Magnetization curves of an Ising model on the pyrochlore lattice, with J₁, J₂ and J₃

The infinite pyrochlore lattice has sites (0,0,0), (1,1,0), (1,0,1), (0,1,1), repeated with periods (2,2,0), (2,0,2) and (0,2,2), with metric R² = x² + y² + z². Each site has a spin σ = ±1, and H = Σ J σᵢσⱼ, counting each pair once, with couplings labelled by symmetry class.

class | R² | example | pairs per site
1 | 2 | (0,0,0) to (1,1,0) | 3
2 | 6 | (0,0,0) to (2,−1,1) | 6
3 | 8 | (0,0,0) to (−2,2,0), no site at its midpoint | 3

Bound the least energy per site E₀ at each magnetization M from 0 to 1, for (J₁, J₂, J₃) = (10, −3, 2), (12, 4, −1), (6, 4, 3) and (3, 1, 1).

With spatial averages M = ⟨σ⟩ and C = ⟨σᵢσⱼ⟩, the energy per site is E = 3J₁C₁ + 6J₂C₂ + 3J₃C₃. An inequality that holds in every state of a small cluster can be averaged over all the cluster's symmetry images. That makes it a linear constraint on these moments in any configuration, periodic or not. Below, a, b, c, … are the values on a cluster's sites, in order, and brackets give the classes of their pairs. Coexisting domains of two structures attain the chord between their points (M, E). Kanamori's method proves a chord to be E₀ by writing E minus the chord as a sum of nonnegative terms.

For (10, −3, 2), E = 30C₁ − 18C₂ + 6C₃. A search of periodic cells suggests these structures, with moments (M, C₁, C₂, C₃):
I: σ = −1 only where 2x + y ≡ 0, 3 mod 4 (8-site cell); (0, −1/3, 1/3, −1/3); E = −18
II: σ = −1 only at (0,0,0), (3,2,1), (1,3,2), (2,1,3), with periods (4,0,0), (0,4,0), (0,0,4) (16-site cell); (1/2, 0, 1/2, 0); E = −9
III: σ = +1 everywhere; (1, 1, 1, 1); E = 18

On the triangle a (2,2,0), b (0,1,1), c (2,0,2) [ab, bc in class 2; ac in 3], ⟨(a−b+c)²⟩ = 3 − 4C₂ + 2C₃ ≥ 1, as the sum is odd, so L₁ = 1 − 2C₂ + C₃ ≥ 0.
On the triangle a (0,0,0), b (1,1,0), c (2,−1,1) [ab in 1; ac, bc in 2], (a+b−c)² ≥ 1 gives L₂ = 1 + C₁ − 2C₂ ≥ 0.
On the regular tetrahedron a (0,0,0), b (1,1,0), c (1,0,1), d (0,1,1) [all pairs in class 1], ⟨(a+b+c+d−1)²⟩ = 5 − 8M + 12C₁ ≥ 1, so L₃ = 1 − 2M + 3C₁ ≥ 0.
Chord I–II is exact, as E − (18M − 18) = 6L₁ + 3L₂ + 9L₃ ≥ 0.
On (0,0,0), (1,1,0) [in class 1], L₄ = ⟨(1−a)(1−b)⟩ = 1 − 2M + C₁ ≥ 0.
Chord II–III is exact, as E − (54M − 36) = 6L₁ + 3L₂ + 27L₄ ≥ 0.

So in a field, with energy E − hM, M = 0 for 0 < h < 18, M = 1/2 for 18 < h < 54 and M = 1 for h > 54. A linear program at fixed M also bounds E₀, starting from the range that the one-site moment leaves each term alone (Fréchet's inequalities). The table gives its bound at the M of I and II as larger clusters are admitted, and the worst gap there, relative to the 18 by which I beats a random arrangement with the same M, which has E = 0.

M | 0 | 1/2 | gap
each term alone (Fréchet) | −54 | −18 | 200%
plus L on ≤ 3 sites | −36 | −9 | 100%
plus L on ≤ 4 sites | −18 | −9 | 0

For (12, 4, −1), E = 36C₁ + 24C₂ − 3C₃. The candidates are:
IV: σ = −1 only where z ≡ 0 mod 2 (4-site cell); (0, −1/3, −1/3, 1); E = −23
V: σ = −1 only where x + y + z ≡ 0 mod 4 (4-site cell); (1/2, 0, 0, 1); E = −3
III: M = 1, E = 57

On the tetrahedron a (−1,−1,0), b (0,0,0), c (1,0,1), d (0,1,1) [ab, bc, bd, cd in 1; ac, ad in 2], ⟨(a+b+c+d−1)²⟩ = 5 − 8M + 8C₁ + 4C₂ ≥ 1, so L₅ = 1 − 2M + 2C₁ + C₂ ≥ 0.
On a (1,1,0), b (2,2,0), c (1,0,1), d (3,2,1), e (2,0,2) [ab, ac, bd, ce in 1; ad, ae, bc, de in 2; be, cd in 3], ⟨(a−b−c+d+e)²⟩ = 5 − 8C₁ + 8C₂ − 4C₃ ≥ 1, so L₆ = 1 − 2C₁ + 2C₂ − C₃ ≥ 0.
Chord IV–V is exact, as E − (40M − 23) = 2L₃ + 18L₅ + 3L₆ ≥ 0.
On (0,0,0), (2,−1,1) [in class 2], L₇ = ⟨(1−a)(1−b)⟩ = 1 − 2M + C₂ ≥ 0.
Chord V–III is exact, as E − (120M − 63) = 36L₄ + 24L₇ + 3(1 − C₃) ≥ 0.
So M = 0 for 0 < h < 40, M = 1/2 for 40 < h < 120 and M = 1 for h > 120. At M = 0 the linear program's bound, with Fréchet's inequalities always kept, drops from −23 to −35 without L₅ and −27 without L₆. No other single L matters there.

For (6, 4, 3), E = 18C₁ + 24C₂ + 9C₃. The candidates are:
VI: σ = −1 only at (0,−2,−2), (1,−1,−2), (2,0,−2), (3,1,−2), (0,2,−2), (1,3,−2), (0,0,0), (2,2,0), (−1,3,0), (1,5,0), (2,−1,1), (1,0,1), (0,1,1), (−1,2,1), (3,2,1), (2,3,1), (1,4,1), (0,5,1), (1,−2,3), (−1,0,3), (2,1,3), (0,3,3), (0,0,4), (1,1,4), with periods (4,4,0), (4,−4,0), (2,0,6) (48-site cell); (0, −1/9, −1/3, −1/9); E = −11
VII: σ = −1 only where z ≡ 0 mod 3 (12-site cell); (1/3, 1/9, −1/3, 1/9); E = −5
VIII: σ = −1 only at (0,0,0), (2,2,0), (−1,3,0), (1,5,0), (1,−2,3), (−1,0,3), (2,1,3), (0,3,3), with periods (4,4,0), (4,−4,0), (2,0,6) (48-site cell); (2/3, 1/3, 1/3, 1/3); E = 17
III: M = 1, E = 51

On (2,2,0), (1,0,1), (3,1,2) [all pairs in class 2], (a+b+c)² ≥ 1 gives L₈ = 1 + 3C₂ ≥ 0.
On a (1,1,0), b (2,2,0), c (1,0,1), d (0,1,1), e (2,0,2), f (0,2,2) [ab, ac, ad, cd, ce, df in 1; ae, af, bc, bd, cf, de in 2; be, bf, ef in 3], ⟨(a+b+c+d+e+f−1)²⟩ = 7 − 12M + 12C₁ + 12C₂ + 6C₃ ≥ 1, so L₉ = 1 − 2M + 2C₁ + 2C₂ + C₃ ≥ 0.
Chord VI–VII is exact, as E − (18M − 11) = 2L₈ + 9L₉ ≥ 0.
On the sites of L₉, ⟨(a+b+c+d+e+f−3)²⟩ = 15 − 36M + 12C₁ + 12C₂ + 6C₃ ≥ 1, so L₁₀ = 7 − 18M + 6C₁ + 6C₂ + 3C₃ ≥ 0.
Chord VII–VIII is exact, as E − (66M − 27) = 6L₇ + 3L₁₀ ≥ 0.
On (0,0,0), (−2,2,0) [in class 3], L₁₁ = ⟨(1−a)(1−b)⟩ = 1 − 2M + C₃ ≥ 0.
Chord VIII–III is exact, as E − (102M − 51) = 18L₄ + 24L₇ + 9L₁₁ ≥ 0.
So M = 0 for 0 < h < 18, M = 1/3 for 18 < h < 66, M = 2/3 for 66 < h < 102 and M = 1 for h > 102. At M = 0 the linear program's bound drops from −11 to −12 without L₈ and −23 without L₉. No other single L matters there.

For (3, 1, 1), E = 9C₁ + 6C₂ + 3C₃. The candidates are:
IX: σ = −1 only at (0,0,0), (2,2,0), (1,5,0), (0,1,1), (3,2,1), (1,4,1), (1,3,2), (0,3,3), with periods (2,0,2), (2,4,−2), (−2,4,2) (16-site cell); (0, −1/3, 0, −1/3); E = −4
X: σ = −1 only at (0,−2,−2), (2,0,−2), (1,3,−2), (0,0,0), (2,2,0), (−1,3,0), (1,5,0), (2,−1,1), (0,1,1), (3,2,1), (1,4,1), (1,−2,3), (−1,0,3), (2,1,3), (0,3,3), (1,1,4), with periods (4,4,0), (4,−4,0), (2,0,6) (48-site cell); (1/3, −1/9, 0, −1/9); E = −4/3
XI: σ = −1 only at (0,0,0), (1,4,1), with periods (2,0,2), (0,2,2), (2,2,−4) (8-site cell); (1/2, 0, 1/6, 1/3); E = 2
VIII: M = 2/3, E = 6
III: M = 1, E = 18

Chord IX–X is exact, as E − (8M − 4) = L₃ + 3L₉ ≥ 0.
Chord X–XI is exact, as E − (20M − 8) = L₃ + L₁₀ ≥ 0.
Chord XI–VIII is exact, as E − (24M − 10) = 3L₄ + L₁₀ ≥ 0.
Chord VIII–III is exact, as E − (36M − 18) = 9L₄ + 6L₇ + 3L₁₁ ≥ 0.
So M = 0 for 0 < h < 8, M = 1/3 for 8 < h < 20, M = 1/2 for 20 < h < 24, M = 2/3 for 24 < h < 36 and M = 1 for h > 36. At M = 0 the linear program's bound drops from −4 to −24/5 without L₃ and −8 without L₉. No other single L matters there.

The searches whose results were kept took 0.3 s, with candidate clusters and inequalities already listed.